Saturation field of competing exchange on the line graph of the hyperkagome lattice, J = (1, 0.4, −1)

Spins 1/2 sit on the infinite line graph of the hyperkagome lattice (a site on each of its bonds, with two sites joined if those bonds meet). Its 3D cell has twelve sites (A1 to A12), and A7(0,0,−1) is A7 shifted by (0,0,−1) cells. Each cell's 36 bonds form three symmetry classes:
class 1, J₁ = 1: A1–A2, A1–A4, A2–A4, A3–A6, A3–A8, A5–A9, A5–A11, A6–A8, A7–A10, A7–A12, A9–A11, A10–A12 (making triangles)
class 2, J₂ = 0.4: A1–A3, A1–A7(0,0,−1), A2–A8, A2–A11, A3–A7, A4–A5, A4–A12(0,0,−1), A5–A12(0,−1,−1), A6–A9(−1,0,0), A6–A10, A8–A11(−1,0,0), A9–A10(0,−1,−1) (making chains)
class 3, J₃ = −1: A1–A8, A1–A12(0,0,−1), A2–A3, A2–A5, A3–A10, A4–A7(0,0,−1), A4–A11, A5–A10(0,−1,−1), A6–A7, A6–A11(−1,0,0), A8–A9(−1,0,0), A9–A12(0,−1,−1) (making chains)
H = Σ J Sᵢ·Sⱼ − h Σ Sᶻᵢ counts each bond once, with ħ = 1. Bound h*, the least h at which the fully polarized state is a ground state.

Bounds are rounded outwards (lower ones down, upper ones up), and a tiny safety margin can shift even round values. Gaps come from the printed bounds.

Let p₁, p₂, p₃ average the singlet projector Π = 1/4 − S·S by class, and n average ν = 1/2 − Sᶻ. A cell's energy exceeds the polarized state's by −12p₁ − 4.8 p₂ + 12p₃ + 12hn. Since 0 ≤ Πᵢⱼ ≤ νᵢ + νⱼ, and the antiferromagnetic couplings sum to 2.8 at A1, h* ≤ 2.8.

Give a magnon, or one flipped spin, the amplitudes u = 0, 1, 1, −1, 1, −1, −1, 0, 0, 1, −1, 0 on A1, A2, A3, A4, A5, A6, A7, A8, A9, A10, A11, A12 in every cell. A bond's Π is then (Δu)²/2, and by class Σ(Δu)² is 8 × 1² + 4 × 2² = 24, 8 × 1² + 4 × 2² = 24 and 0. So h* ≥ (24 + 0.4 × 24)/(2 × 8) = 21/10 = 2.1.

A search for compact bound states of two, three or four magnons found none that beats one magnon.

Spread the coefficients of −12p₁ − 4.8 p₂ + 12p₃ + 12hn over a cluster to make an operator W, perhaps with added terms whose weights cancel over equivalent places. If W ≥ 0, then summing its symmetry copies shows that no state lies below the polarized one, so h* ≤ h. Here is one of 24 clusters tried with tuned weights, the best trade-off of bound and simplicity in its size range:
I, A1 with two of its six neighbours and two further sites: A1, A2, A4, A5, A11
The table has the best h at which a search by Newton's method certified each, to 0.001, with the number of free weights in brackets.
cluster | sites | equal weights | tuned weights | added pair terms | added three-site terms | gap relative to 2.100 | seconds
I | 5 | 2.591 | 2.102 (4) | 2.101 (8) | 2.101 (13) | 0.048% | 0.5

At h = 2.11, number the sites of I from 1 to 5 and share out these weights evenly:
Π, class 1, total −12: −11.1 over 1–2, 1–3; −3.1 over 2–3; 2.2 over 4–5
Π, class 2, total −4.8: −4.8 over 2–5, 3–4
Π, class 3, total 12: 12 over 2–4, 3–5
ν, total 25.32: 8.32 over 1; 16.6 over 2, 3; 0.4 over 4, 5
With 1 to 5 flipped spins, W's lowest levels are 0.012, 0.011, 2.2, 9.2, 25. Interval Cholesky factorization proves W ≥ 0.011 outside the polarized state, where it vanishes, so h* ≤ 2.11. The table's 2.102 comes from a separate certificate at that h, with the weights tuned to seven decimals.

The best upper bound is the table's entry for I with added pair terms, whose certificate isn't printed. So 2.100 ≤ h* ≤ 2.101. The two sides are only 0.001 apart.